Two-electron density-matrix bounds for arsabenzene (C₅H₅As), (12e, 11o)

The model geometry is planar C2v, with these bond lengths in Å: C1–C2, C1–C5 1.39; C2–C3, C4–C5 1.38; C3–As, C4–As 1.85; C1–H1 1.08; C2–H2, C5–H5 1.08; C3–H3, C4–H4 1.09. Angles: C5–C1–C2 124°, C3–C2–C1 124°, H2–C2–C1 117°, H3–C3–C2 117°. H is the Coulomb Hamiltonian of 12 electrons in the 11 natural orbitals of a ¹A₁ CASSCF/def2-SVP solution, with 28 inner orbitals (15 a₁, 1 a₂, 3 b₁, 9 b₂) kept full. This finite model is defined by its integrals in double precision, and its lower bounds say nothing about the continuum.

Orbitals (C2v labels; main atomic weights):
1 (a₁): mainly s; As 4s 78%, C3/C4 2p 15%
2 (a₁): σ(C–As); As 4p 58%, C3/C4 2p 27%
3 (b₂): σ(C–As); C3/C4 2p 45%, As 4p 36%
4 (b₁): π(C–C, C–As); C2/C5 2p 40%, C3/C4 2p 28%, C1 2p 22%
5 (a₂): π(C2–C3, C4–C5); C3/C4 2p 51%, C2/C5 2p 48%
6 (b₁): π(C–C, C–As); As 4p 42%, C1 2p 28%
7 (b₁): π*(C–C, C–As); As 4p 40%, C1 2p 27%, C3/C4 2p 25%
8 (a₂): π*(C2–C3, C4–C5); C2/C5 2p 51%, C3/C4 2p 48%
9 (b₁): π*(C–C, C–As); C2/C5 2p 42%, C3/C4 2p 26%, C1 2p 23%
10 (b₂): σ*(C–As); As 4p 59%, C3/C4 2p 22%
11 (a₁): σ*(C–As); As 4p 35%, C3/C4 2p 26%, As 4s 18%

The determinant Φ with occupations |22222200000⟩ lies at −2426.0005 hartree. E is H's lowest singlet eigenvalue, in millihartree (mEh) from there, and −E will be called the correlation energy. How closely does each positivity condition bound E, and what does it forbid?

Energy bounds are rounded outwards (lower ones down, upper ones up). The gaps and percentages that follow come from the printed numbers, and are rounded down where marked ≥.

⟨H⟩ is linear in the one- and two-electron density matrices (the moments), so its minimum under conditions that every state obeys is a lower bound, here certified in interval arithmetic. The minimizing moments are called the optimum. With annihilators a, occupations n = a†a and their total N, ⟨B†B⟩ ≥ 0 for any linear combination B of monomials aa (D), a†a† (Q) or a†a (G). For aaa (T1) or a†aa (T2), the three-electron terms cancel in ⟨B†B + BB†⟩ ≥ 0. The moments are spin-invariant, and obey the sum rules ⟨X(N − 12)⟩ = ⟨XS_z⟩ = 0 for X = 1 or a†a. So the 12 electrons form 21 singlet and 45 triplet pairs, and the 10 holes 15 and 30. The 1,033 distinct moments fill blocks of these sizes.
operators | A₁ | A₂ | B₁ | B₂
D, Q, spin 0 | 22 | 14 | 16 | 14
D, Q, spin 1 | 11 | 14 | 16 | 14
G, spin 0 | 33 | 28 | 32 | 28
G, spin 1 | 33 | 28 | 32 | 28
T1, spin 1/2 | 112 | 108 | 112 | 108
T1, spin 3/2 | 41 | 44 | 36 | 44
T2, spin 1/2 | 339 | 326 | 340 | 326
T2, spin 3/2 | 153 | 152 | 148 | 152

H couples Φ by V = 95 mEh to a function with occupations |22221111000⟩ that lies Δ = 600 above it, so those two alone reach about Δ/2 − √(V² + Δ²/4) = −15. Full CI (15,416 ¹A₁ functions) gives a state Ψ with the leading weights |22222200000⟩ 0.849, |22221111000⟩ 0.026, |22222020000⟩ 0.024, |22220202000⟩ 0.017, |22211201100⟩ 0.012, |22212110100⟩ 0.011 and occupations 1.993, 1.973, 1.967, 1.956, 1.905, 1.887, 0.117, 0.098, 0.042, 0.033, 0.029. Ψ proves E ≤ −131.287 and is numerically exact, so a lower bound's gap to that is its own slack. Among cheaper upper bounds, CISD (137 functions) gives −117.5, CISDT (889 functions) gives −119.8 and CISDTQ (3,453 functions) gives −130.65.

In the ladder, Pauli caps each spin orbital at one electron. An eigenvalue is the least value of a condition's mean square over B with coefficients of norm 1, and the last column has those below −10⁻⁵ of the next two conditions, at each optimum.
conditions | E ≥ | gap | gap over −E | seconds | eigenvalues
D | −7603 | 7471.713 | 5691% | 1.0 | Q −5.0, G −30
D+Pauli | −5936 | 5804.713 | 4421% | 1.2 | Q −1.0, G −9.9
DQ | −1996 | 1864.713 | 1420% | 1.2 | G −4.0, T1 −0.50
DG | −179.6 | 48.313 | 37% | 1.4 | Q −0.072, T1 −0.066
DQG | −164.6 | 33.313 | 25% | 1.6 | T1 −0.018, T2 −0.024
DQG+T1 | −145.66 | 14.373 | 11% | 5.3 | T2 −0.0066
DQG+T2 | −133.091 | 1.804 | 1.4% | 36 | –
DQG+T1+T2 | −133.091 | 1.804 | 1.4% | 50 | –

D alone lets orbital 3 [σ(C–As)] hold 5.54 electrons, and Pauli closes 22% of the D gap.

The D+Pauli optimum violates Q, for example on orbital 1 [mainly s]. For B = a†₁↑a†₁↓, B†B = (1−n₁↑)(1−n₁↓) = 1 − n₁↑ − n₁↓ + n₁↑n₁↓ has the mean 0.002 in Ψ, but −0.956 in that optimum. In all, Q closes 68% of the D+Pauli gap. Imposing this inequality alone gives E ≥ −5804, or 3.4% of the gain from Q.

The DQ optimum violates G, for example on orbitals 3 [σ(C–As)] and 8 [π*(C2–C3, C4–C5)]. For B = a†₃↑a₈↑, B†B = (1−n₃↑)n₈↑ = n₈↑ − n₃↑n₈↑ has the mean 0.002 in Ψ, but −1.442 in that optimum. In all, G closes 98% of the DQ gap. Imposing this inequality alone gives E ≥ −1991, or 0.3% of the gain from G. All of G on these 2 orbitals gives E ≥ −1989, or 0.4% of that gain.

The DG optimum violates Q, for example on orbitals 3 [σ(C–As)], 5 [π(C2–C3, C4–C5)] and 8 [π*(C2–C3, C4–C5)]. Take B₁ = a†₈↑a†₈↓, B₂ = a†₅↑a†₅↓ and B₃ = a†₃↑a†₃↓.
rounded mean of | Ψ | DG
B₁†B₁ = (1−n₈↑)(1−n₈↓) = 1 − n₈↑ − n₈↓ + n₈↑n₈↓ | 0.926 | 0.926
B₂†B₂ = (1−n₅↑)(1−n₅↓) = 1 − n₅↑ − n₅↓ + n₅↑n₅↓ | 0.023 | 0.025
B₃†B₃ = (1−n₃↑)(1−n₃↓) = 1 − n₃↑ − n₃↓ + n₃↑n₃↓ | 0.006 | 0.008
B₁†B₂ = a₈↓a₈↑a†₅↑a†₅↓ = a†₅↑a†₅↓a₈↓a₈↑ | −0.133 | −0.156
B₁†B₃ = a₈↓a₈↑a†₃↑a†₃↓ = a†₃↑a†₃↓a₈↓a₈↑ | −0.012 | −0.080
B₂†B₃ = a₅↓a₅↑a†₃↑a†₃↓ = a†₃↑a†₃↓a₅↓a₅↑ | 0.002 | −0.004
For B = B₁ + 3B₂ + 3B₃, the last column gives ⟨B†B⟩ = 0.926 + 9×0.025 + 9×0.008 − 6×0.156 − 6×0.080 − 18×0.004 = −0.265, against 0.353 in Ψ. In all, Q closes 31% of the DG gap. Imposing this 3×3 block alone gains next to nothing. All of Q on these 3 orbitals gains next to nothing.

The DQG optimum violates T1, for example on orbitals 4 [π(C–C, C–As)], 5 [π(C2–C3, C4–C5)], 6 [π(C–C, C–As)], 7 [π*(C–C, C–As)], 8 [π*(C2–C3, C4–C5)] and 9 [π*(C–C, C–As)]. Take B₁ = a₉↑a₈↑a₇↑, B₂ = a₈↑a₆↑a₄↑ and B₃ = a₉↑a₆↑a₅↑ (braces are anticommutators).
rounded mean of | Ψ | DQG
{B₁†, B₁} = n₇↑n₈↑n₉↑ + (1−n₇↑)(1−n₈↑)(1−n₉↑) = 1 − n₇↑ − n₈↑ − n₉↑ + n₇↑n₈↑ + n₇↑n₉↑ + n₈↑n₉↑ | 0.8826 | 0.8923
{B₂†, B₂} = n₄↑n₆↑n₈↑ + (1−n₄↑)(1−n₆↑)(1−n₈↑) | 0.0229 | 0.0190
{B₃†, B₃} = n₅↑n₆↑n₉↑ + (1−n₅↑)(1−n₆↑)(1−n₉↑) | 0.0136 | 0.0099
{B₁†, B₂} = −[n₈↑ + (1−n₈↑)]a†₇↑a†₉↑a₆↑a₄↑ = −a†₇↑a†₉↑a₆↑a₄↑ | 0.0223 | 0.0194
{B₁†, B₃} = [n₉↑ + (1−n₉↑)]a†₇↑a†₈↑a₆↑a₅↑ = a†₇↑a†₈↑a₆↑a₅↑ | −0.0724 | −0.0939
{B₂†, B₃} = [n₆↑ + (1−n₆↑)]a†₄↑a†₈↑a₉↑a₅↑ = a†₄↑a†₈↑a₉↑a₅↑ | −0.0112 | −0.0127
For B = B₁ + 3B₂ + 7B₃, the last column gives ⟨B†B + BB†⟩ = 0.8923 + 9×0.0190 + 49×0.0099 + 6×0.0194 − 14×0.0939 − 42×0.0127 = −0.1832, against 0.4049 in Ψ. In all, T1 closes 57% of the DQG gap. Imposing this 3×3 block alone gains next to nothing. All of T1 on these 6 orbitals gives E ≥ −159.0, or 30% of the gain from T1.

The DQG optimum violates T2, for example on orbitals 4 [π(C–C, C–As)], 5 [π(C2–C3, C4–C5)] and 7 [π*(C–C, C–As)]. Take B₁ = a†₄↓a₇↑a₅↑ and B₂ = a†₅↓a₇↑a₄↑.
rounded mean of | Ψ | DQG
{B₁†, B₁} = (1−n₄↓)n₅↑n₇↑ + n₄↓(1−n₅↑)(1−n₇↑) = n₄↓ − n₄↓n₅↑ − n₄↓n₇↑ + n₅↑n₇↑ | 0.025 | 0.020
{B₂†, B₂} = n₄↑(1−n₅↓)n₇↑ + (1−n₄↑)n₅↓(1−n₇↑) | 0.010 | 0.001
{B₁†, B₂} = −[n₇↑ + (1−n₇↑)]a†₅↑a†₅↓a₄↓a₄↑ = −a†₅↑a†₅↓a₄↓a₄↑ | −0.009 | −0.015
In the last column the cross term's size exceeds the Cauchy–Schwarz limit √(0.020×0.001) = 0.004. For B = B₁ + B₂, ⟨B†B + BB†⟩ = 0.020 + 0.001 − 2×0.015 = −0.009, against 0.017 in Ψ. In all, T2 closes 95% of the DQG gap. Imposing this 2×2 block alone gains next to nothing. All of T2 on these 3 orbitals gives E ≥ −164.3, or 1.0% of the gain from T2.

The DQG+T1 optimum violates T2, for example on orbitals 1 [mainly s] and 6 [π(C–C, C–As)]. For B = a†₁↓a₆↑a₁↑, {B†, B} = n₁↑(1−n₁↓)n₆↑ + (1−n₁↑)n₁↓(1−n₆↑) = n₁↓ − n₁↑n₁↓ + n₁↑n₆↑ − n₁↓n₆↑ has the mean 0.0012 in Ψ, but −0.0004 in that optimum. In all, T2 closes 87% of the DQG+T1 gap. Imposing this inequality alone gains next to nothing. All of T2 on these 2 orbitals gains next to nothing.

The optima's moments, here and above, are uncertified. In this selection, n with no arrow counts both spins, and S is an orbital's spin.
rounded mean of | Ψ | DQG+T1+T2 | DQG+T1 | DQG | DQ
n₁ | 1.993 | 1.992 | 1.989 | 1.980 | 1.873
n₂ | 1.973 | 1.972 | 1.964 | 1.961 | 1.090
n₃ | 1.967 | 1.966 | 1.962 | 1.958 | 1.001
n₄ | 1.956 | 1.954 | 1.954 | 1.945 | 1.006
n₅ | 1.905 | 1.901 | 1.892 | 1.893 | 1.000
n₆ | 1.887 | 1.884 | 1.874 | 1.872 | 1.018
n₇ | 0.117 | 0.121 | 0.136 | 0.144 | 1.011
n₈ | 0.098 | 0.102 | 0.109 | 0.116 | 1.000
n₉ | 0.042 | 0.044 | 0.043 | 0.054 | 1.001
n₁₀ | 0.033 | 0.035 | 0.042 | 0.044 | 0.999
n₁₁ | 0.029 | 0.030 | 0.033 | 0.035 | 1.002
a†₇↑a†₇↓a₆↓a₆↑ | −0.156 | −0.157 | −0.162 | −0.167 | −0.415
a†₈↑a†₈↓a₅↓a₅↑ | −0.133 | −0.134 | −0.140 | −0.142 | 0.000
a†₁₀↑a†₁₀↓a₃↓a₃↑ | −0.057 | −0.058 | −0.067 | −0.076 | 0.000
S₆·S₈ | −0.023 | −0.024 | −0.025 | −0.031 | −0.148
S₅·S₇ | −0.022 | −0.023 | −0.024 | −0.028 | −0.146

So −133.091 ≤ E ≤ −131.287. CISD provably holds at least 117.5/164.6 ≥ 71.3% of the correlation energy by DQG, and 117.5/133.091 ≥ 88.2% by DQG+T1+T2.